Sharing out the kinetic energy in H₆⁵⁺ as a piece of the triangular lattice

Nuclei 1–6, each of charge 1, are fixed in the xy plane at (0,0), (1,1), (3,1), (5,1), (7,1) and (8,0), with x in units of 0.3 and y in units of 0.3√3. An electron in ℝ³, at distances r₁, …, r₆ from them, has H = −½Δ − 1/r₁ − … − 1/r₆ in atomic units. How well do fragments of fewer than 6 nuclei bound its ground energy E from below?

Bounds are rounded outwards (lower ones down, upper ones up). Gaps, and the percentages of them closed, come from the printed bounds.

The point group C₂v makes the sites within {1,6}, {2,5} and {3,4} equivalent. The distances are
site | to 1 | to 2 | to 3 | to 4 | to 5 | to 6
1 | 0 | 0.6 | 1.04 | 1.59 | 2.16 | 2.4
2 | 0.6 | 0 | 0.6 | 1.2 | 1.8 | 2.16
3 | 1.04 | 0.6 | 0 | 0.6 | 1.2 | 1.59

If H is an average of Hamiltonians with charges on fewer sites, E is at least the average of their ground energies, since H's ground state is a trial state for each of these fragments. If each fragment's weight is shared among its images under C₂v, it's enough to match the total charges 2 on {1,6}, 2 on {2,5} and 2 on {3,4}. Single atoms do best with charge 6 each and the weights 1/3, 1/3 and 1/3, which gives E ≥ −18. For more sites, a search with linear programs picks weights, and charges in steps of 0.5. Beyond pairs it skips some sets of sites, favouring the most spread out. Pairs are certified in spheroidal coordinates, larger fragments by Birman–Schwinger.

With nearest-neighbour pairs:
−½Δ − 3/r₁ − 3/r₂ (sites 0.6 apart) ≥ −10.403, weight 2/3
−½Δ − 3/r₃ − 3/r₄ (sites 0.6 apart) ≥ −10.403, weight 1/3
The charges add up: (2/3)(3) = 2 on {1,6}; (2/3)(3) = 2 on {2,5}; (1/3)(6) = 2 on {3,4}. So E ≥ −(2/3)(10.403) − (1/3)(10.403) ≥ −10.403.

With all pairs:
−½Δ − 3/r₁ − 3/r₄ (sites 1.59 apart) ≥ −6.648, weight 2/3
−½Δ − 3/r₂ − 3/r₅ (sites 1.8 apart) ≥ −6.334, weight 1/3
The charges add up: (2/3)(3) = 2 on {1,6}; (1/3)(6) = 2 on {2,5}; (2/3)(3) = 2 on {3,4}. So E ≥ −(2/3)(6.648) − (1/3)(6.334) ≥ −6.544.

With triples:
−½Δ − 1.5/r₁ − 2/r₃ − 2/r₅ (sites 1.04, 2.16, 1.2 apart) ≥ −5.221, weight 1/2
−½Δ − 2/r₁ − 2/r₃ − 2.5/r₅ ≥ −6.307, weight 2/5
−½Δ − 2/r₁ − 2/r₃ − 2.5/r₆ (sites 1.04, 2.4, 1.59 apart) ≥ −5.772, weight 1/10
The charges add up: (1/2)(1.5) + (2/5)(2) + (1/10)(4.5) = 2 on {1,6}; (1/2)(2) + (2/5)(2.5) = 2 on {2,5}; (1/2)(2) + (2/5)(2) + (1/10)(2) = 2 on {3,4}. So E ≥ −(1/2)(5.221) − (2/5)(6.307) − (1/10)(5.772) ≥ −5.711.

With quadruples:
−½Δ − 2/r₁ − 1.5/r₃ − 0.5/r₄ − 2/r₅ (sites 1.04, 1.59, 2.16, 0.6, 1.2, 0.6 apart) ≥ −5.589, weight 1
Its images average to H, so E ≥ −5.589.

All 6 nuclei together, with 12 Sturmian shells each, give −5.4627 ≤ E ≤ −5.4582 in 1.4 s. Gaps are measured from −5.4582.
fragments | site sets tried | lower | gap/(−E) | previous gap closed | added time
atoms | 3 | −18 | 230% | – | –
nearest-neighbour pairs | 3 | −10.403 | 91% | 61% | 0.1 s
all pairs | 9 | −6.544 | 20% | 78% | 0.4 s
triples | 8 | −5.711 | 4.6% | 77% | 8.0 s
quadruples | 8 | −5.589 | 2.4% | 48% | 23 s

By weight, the chosen pairs are 1.66 apart, against 1.28 over all 15 pairs. Searching again without one pair and its equivalents takes −6.544 to −6.945 for {1,4} and −6.710 for {2,5}. The pair bound lets each fragment choose its own state, with these uncertified moments:
state | ⟨−½Δ⟩ | ⟨1/r⟩ at 1,6 | ⟨1/r⟩ at 2,5 | ⟨1/r⟩ at 3,4
{1,4}, charges 3, 3 | 3.95 | 1.77 | – | 1.77
{2,5}, charges 3, 3 | 4.03 | – | 1.73 | –
all 6 | 1.9 | 0.864 | 1.18 | 1.63
On average they pay 3.98 of kinetic energy for 10.5 of attraction, where the real state pays 1.9 for 7.4.

The nuclei repel by at least 15.08, so the −10.403 from nearest-neighbour pairs, unlike the atoms' bound, puts this geometry above −0.5, the energy of hydrogen and 5 distant bare nuclei.